Weighted cluster bounds for the attractive Hubbard model on the lattice of corner-sharing octahedra at n = 2/3

Spin-½ electrons move on an infinite three-dimensional lattice with sites A, B and C in each cell. Each cell's bonds, with the far end's cell offset in brackets, are A–B, A–C, B–C, A–B(1,0,0), A–C(1,0,0), B–A(0,1,0), B–C(0,1,0), C–A(0,0,1), C–B(0,0,1), A–C(1,0,−1), A–B(1,−1,0), B–C(0,1,−1). Each site has eight bonds.

  H = −Σ_bonds t T_ij + Σ_sites U d_i,

with T_ij = Σ_σ (c†_iσ c_jσ + h.c.), n_i = n_i↑ + n_i↓ and d_i = n_i↑ n_i↓. Here t = 1 and U = −8. There are n = 2/3 electrons per site, or 2 per cell, and e is the ground-state energy per site. How well do clusters of 2 to 9 sites, and stars, bound e from below?

Bounds are rounded outwards (lower ones down, upper ones up), and levels are rounded down unless marked “about”. Unless stated otherwise, gaps and percentages come from the printed numbers.

Single bonds. Sharing each site's terms equally among its bonds writes H as a sum of two-site operators h.
  12 per cell: h = −T_12 − (d_1 + d_2). Its covalent and even ionic singlets form [[0, −2], [−2, −1]]. With N = 0 to 4 electrons the lowest levels are 0, −1, −0.5 − 0.5√17 ≥ −2.5616, −2 and −2.
A bond holds N = 4/3 on average, and the cheapest mixture has N = 0 and 2, with weights 1/3 and 2/3, so e ≥ 4 × [1/3 × (0) + 2/3 × (−2.5616)] ≥ −6.8310.

Stars. Give each site its own terms, with μ = −4.4, and half of each of its bonds. Its neighbours then enter through a single orbital 2, with hopping ½√(Σt²).
  Σt² = 8 × 1², so h = −√2 T_12 − 8 d_1 + 4.4 n_1, with lowest levels 0, 2.2 − 0.6√19 ≥ −0.4154, −1.1460, 2.6 − 0.2√131 ≥ 0.3108 and 0.8 for N = 0 to 4.
So e ≥ [3 × (−1.1460) − 4.4 × 2]/3 ≥ −4.0794.

Upper bounds come from trial states. Uncorrelated sites, filled at random so as to minimize just the on-site terms, have energy −8/3. A BCS state (on-site pair amplitudes up to 0.36) gives e ≤ −3.5395. Separate rods holding 9/16 of the bonds, in matrix-product states of bond dimension 50, give e ≤ −3.2405. A gap is the distance from a lower bound to −3.5395, relative to the energy −8/3 + 3.5395 ≈ 0.8728 gained over the uncorrelated sites.

Anderson's clusters. Averaging a ground state over the lattice's symmetries keeps its energy and gives equivalent terms equal means. All sites are equivalent. So if a cluster operator h has the same total coefficient, for each type of term, as one cell of H − μ Σ n_i, then 3e − 2μ = ⟨h⟩, which is at least the lowest level λ of h over all sectors of particle number and Sᶻ. Each bound has its own best μ, and a cluster's means refer to a mixture of the lowest states of h with the right density. The table gives the lower bound on e when each total is shared equally, and when the shares are optimized. Sites are named by position, so B100 is site B of cell (1,0,0).
row | sites | shape | bonds | largest sector | equal weights | optimized | gap | seconds
(a) | A000 B000 C000 | triangle | 3 | 9 | −6.4380 | −6.4380 | 332% | <0.1
(b) | A011 B101 C110 A111 | two triangles | 5 | 36 | −5.4296 | −5.3036 | 202% | <0.1
(c) | A011 B101 C110 A111 B111 | four triangles | 8 | 100 | −4.7519 | −4.6863 | 131% | 0.1
(d) | A011 B101 C110 A111 B111 C111 | eight triangles | 12 | 400 | −4.3317 | −4.3317 | 91% | 0.2
(e) | A011 B011 B101 C110 A111 B111 C111 | eight triangles, one dangling site | 13 | 1225 | −4.4430 | −4.2710 | 84% | 1
(f) | A011 B011 C011 B101 C110 B111 C111 | five triangles | 11 | 1225 | −4.8427 | −4.3967 | 98% | 1
(g) | A011 B011 A021 B101 C110 A111 B111 C111 | eight triangles, four 4-rings | 15 | 4900 | −4.4432 | −4.2296 | 79% | 5
(h) | A010 A011 B100 B101 A110 B110 C110 A111 | six triangles | 13 | 4900 | −4.7159 | −4.2317 | 79% | 8
(i) | A011 A012 B101 B102 C110 A111 B111 C111 A112 | ten triangles | 17 | 15876 | −4.4666 | −4.1731 | 73% | 30
(j) | A010 A011 B100 B101 A110 B110 C110 A111 B111 | eight triangles | 16 | 15876 | −4.5229 | −4.0774 | 62% | 33
With equal weights (e), (f), (g), (h), (i) and (j) each lose to some smaller cluster. Optimized, (e) with 7 sites beats every equal-weight row. At equal size, optimized (j) beats (i) despite having fewer bonds.

Number the sites as listed, from 1. Row (b) has bonds 12 13 23 24 34. Its optimized weights, at μ = −3.39, round to
  h = −10.31(T_12 + T_13 + T_24 + T_34)/4 − 1.69 T_23 − 4.06(d_1 + d_4)/2 − 19.94(d_2 + d_3)/2 + 1.98(n_1 + n_4)/2 + 8.19(n_2 + n_3)/2.
With 0, 1, 2, … electrons the lowest levels are about 0.00, −3.51, −9.131, −8.56, −9.131, −8.18, −8.59, −5.46, −3.66. The proved minimum gives e ≥ [−9.1306 − 3.39 × 2]/3 ≥ −5.3036.

Row (c) has bonds 12 13 15 23 24 34 35 45. Its optimized weights, at μ = −3.75, round to
  h = −6.44(T_12 + T_15 + T_24 + T_45)/4 − 5.56(T_13 + T_23 + T_34 + T_35)/4 − 15.07(d_1 + d_2 + d_4 + d_5)/4 − 8.93 d_3 + 7.58(n_1 + n_2 + n_4 + n_5)/4 + 3.67 n_3.
The levels are about 0.00, −2.56, −6.556, −5.46, −6.560, −5.24, −6.19, −4.71, −5.57, −2.85, −1.50. The proved minimum gives e ≥ [−6.5598 − 3.75 × 2]/3 = −4.6866. A separate certificate, not shown, has less rounded coefficients, and its own minimum over all particle numbers gives −4.6863.

Row (g) has bonds 12 14 15 17 18 23 37 45 46 48 56 57 67 68 78. In its certificate, at μ = −4.02, h is the sum over rows of the coefficient times the average of the operators.
operators | equal share | mean at equal shares (uncertified) | optimized coefficient, rounded
T_ij, total −12:
  T_12, T_37 | 2/15 | 0.84 | −1.02
  T_14, T_67 | 2/15 | 0.73 | −2.19
  T_15, T_18, T_57, T_78 | 4/15 | 0.56 | −3.78
  T_17 | 1/15 | 0.37 | −1.4
  T_23 | 1/15 | 1.00 | −0.03
  T_45, T_48, T_56, T_68 | 4/15 | 0.66 | −2.72
  T_46 | 1/15 | 0.66 | −0.86
d_i, total −24:
  d_1, d_7 | 1/4 | 0.22 | −14.24
  d_2, d_3 | 1/4 | 0.43 | 0.26
  d_4, d_6 | 1/4 | 0.16 | −6.51
  d_5, d_8 | 1/4 | 0.07 | −3.51
n_i, total 12.06:
  n_1, n_7 | 1/4 | 0.70 | 7.2
  n_2, n_3 | 1/4 | 1.05 | 0.08
  n_4, n_6 | 1/4 | 0.57 | 3.16
  n_5, n_8 | 1/4 | 0.34 | 1.62
The levels are about 0.00, −1.78, −4.46, −4.51, −4.647, −4.648, −4.650, −4.60, −4.56, −4.35, −4.20, −3.84, −3.67, −2.39, −2.00, −0.25, 0.12. The proved minimum gives e ≥ [−4.6499 − 4.02 × 2]/3 ≥ −4.2300. A separate certificate with less rounded coefficients gives −4.2296. Equal weights let ⟨n_2⟩ exceed ⟨n_5⟩ by 0.71, and the optimum brings both to about 0.67.

Reweighting (g) gains 0.2136, or 24% of its gap at equal weights. By the unrounded bounds of separate runs, reweighting only d_i gives 32% of that gain, only n_i gives 30% and only T_ij gives 25%. Reweighting all but d_i gives 44%, all but n_i gives 49% and all but T_ij gives 37%.

The gap 0.6901 of (g) splits among the terms of H by the difference of their uncertified means:
term | coefficient per site | mean in the bound | in the best trial state | part of the gap
T_ij | −4 | 0.5941 | 0.4017 | 0.770
d_i | −8 | 0.2316 | 0.2416 | −0.080

Result: −4.0774 ≤ e ≤ −3.5395, a gap of 62%. The lower bound comes from row (j), by a separate certificate that is not shown.